The head of the 3 ← 0 band of ¹¹⁴Cd⁸¹Br

For the ²Σ⁺ state of ¹¹⁴Cd⁸¹Br, with electron spin ignored, let ρ = r/(2.5 Å) > 0 be the scaled bond length and z = 1 − 1/ρ. At rotational quantum number J, in cm⁻¹,

H_J = 0.05701(−d²/dρ² + J(J + 1)/ρ²) + V, V = 213900z² − 294000z³ − 73000z⁴ − 3172000z⁵ + 21000000z⁶.

The constant B = 0.05701 belongs to the reduced mass 47.309 u. V was fitted to CCSD(T)/def2-TZVPP energies from 2.33 to 2.87 Å (rms error 0.9 cm⁻¹ about its unrounded minimum) and made to keep a single well outside that range; the rounded numbers define H_J.

Its eigenvalues are E(v, J), v = 0, 1, …. The R branch has lines R(J) = E(3, J + 1) − E(0, J). Find a J at which they stop rising and turn back, and prove it. All claims are about this model, not about experiment.

Bounds, including derived ones, are rounded outwards (lower ones down, upper ones up). Widths come from the rounded bounds, not all of which are printed.

An uncertified grid solution has rotational constants B₀ = 0.0569042 and B₃ = 0.0562548. With m = J + 1 the lines are then near 654.94 + 0.113159m − 0.0006494m², highest at J ≈ 86.1. The centrifugal term −4Dm³, with D = 0.05701²/213900 = 1.52×10⁻⁸, moves this to 85.1, and the grid's own lines peak at J = 85. A proof needs opposite signs for

R(85) − R(84) = E(3, 86) − E(3, 85) − E(0, 85) + E(0, 84),
R(86) − R(85) = E(3, 87) − E(3, 86) − E(0, 86) + E(0, 85).

Upper bounds alone decide neither. Sharp lower bounds up to v = 3 need a rough one on v = 4. Sturm's theorem gives V ≥ 160000z² on z < 1. This Kratzer potential has the exact levels 160000·(1 − g/n²), with g = 160000/0.05701 = 2806525.17 and n = v + ½ + √(g + (J + ½)²). Hence E(4, 84) ≥ 1258.8 (n = 1681.898409), E(4, 85) ≥ 1268.4 (n = 1681.949081), E(4, 86) ≥ 1278.1 (n = 1682.000349) and E(4, 87) ≥ 1287.9 (n = 1682.052211).

At J = 86, the 4 functions ρ^(1917.1 + k) exp(−1905ρ), k = 0, 1, 2, 3, have Ritz values θ = 535.1820, 753.2305, 970.0156, 1185.5640, rounded up. The residuals (H − θᵢ)φᵢ of the Ritz vectors have the Gram matrix

G ≈ [0.828855, −5.66291, 0.729444, 0.513229; −5.66291, 39.1002, −9.98594, 3.40306; 0.729444, −9.98594, 100.779, −26.1109; 0.513229, 3.40306, −26.1109, 202.058].

The distances to 1278.1 are d = 742.918, 524.870, 308.084, 92.5361. Lehmann's lower bounds are the eigenvalues of the matrix form of Temple's formula,

θᵢδᵢⱼ − Gᵢⱼ/√(dᵢdⱼ) ≈ [535.1808, 0.0091, −0.0015, −0.0020; 0.0091, 753.1559, 0.0248, −0.0154; −0.0015, 0.0248, 969.6885, 0.1546; −0.0020, −0.0154, 0.1546, 1183.3803],

namely E(0, 86) ≥ 535.1808, E(1, 86) ≥ 753.1559, E(2, 86) ≥ 969.6883 and E(3, 86) ≥ 1183.3804.

The table's first two rows take their upper bounds from ρ^1917.1 to ρ^1920.1, times exp(−1905ρ), and each later row adds one power at either end. Widths of enclosures are relative to 2B = 0.11402, the spacing of lines near the band's origin. Bounds that are not printed are kept to 7 decimals. Lehmann's times leave out optimizing the Kratzer potential and the exponents.

lower bounds | width of E(0, 86) | width of E(3, 86) | R(85) − R(84) | R(86) − R(85) | time
Kratzer | 12900% | 84500% | [−111, 112] | [−111, 111] | 300 ms
Lehmann, 4 functions | 1.1% | 1920% | [−2.2, 2.2] | [−2.2, 2.2] | 20 ms
Lehmann, 6 functions | 0.0025% | 1880% | [−2.2, 2.2] | [−2.2, 2.2] | 30 ms
Lehmann, 8 functions | 8.8×10⁻⁵% | 3.1% | [−0.0031, 0.0042] | [−0.0044, 0.0029] | 30 ms
Lehmann, 10 functions | 8.8×10⁻⁵% | 0.025% | [0.000540, 0.000596] | [−0.000801, −0.000740] | 40 ms
Lehmann, 12 functions | 8.8×10⁻⁵% | 0.0025% | [0.0005663, 0.0005723] | [−0.0007719, −0.0007658] | 50 ms
Lehmann, 14 functions | 8.8×10⁻⁵% | 8.8×10⁻⁵% | [0.0005691, 0.0005695] | [−0.0007691, −0.0007687] | 60 ms

Both signs are first decided with 10 functions. The last row gives

J | E(0, J) | E(3, J + 1) | R(J)
84 | [515.7958890, 515.7958891] | [1175.6183595, 1175.6183596] | [659.8224704, 659.8224706]
85 | [525.4322025, 525.4322026] | [1185.2552423, 1185.2552424] | [659.8230397, 659.8230399]
86 | [535.1809874, 535.1809875] | [1195.0032583, 1195.0032584] | [659.8222708, 659.8222710]

So the R branch of ¹¹⁴Cd⁸¹Br turns back at J = 85, about 4.88 cm⁻¹ above the band's origin. The rigid estimate 86.1 is 1 line too late, and the corrected one, 85.1, names the right line.

Gaps and ratios use the printed bounds unless stated. Intermediate decimals and uncertified values are each rounded from full precision.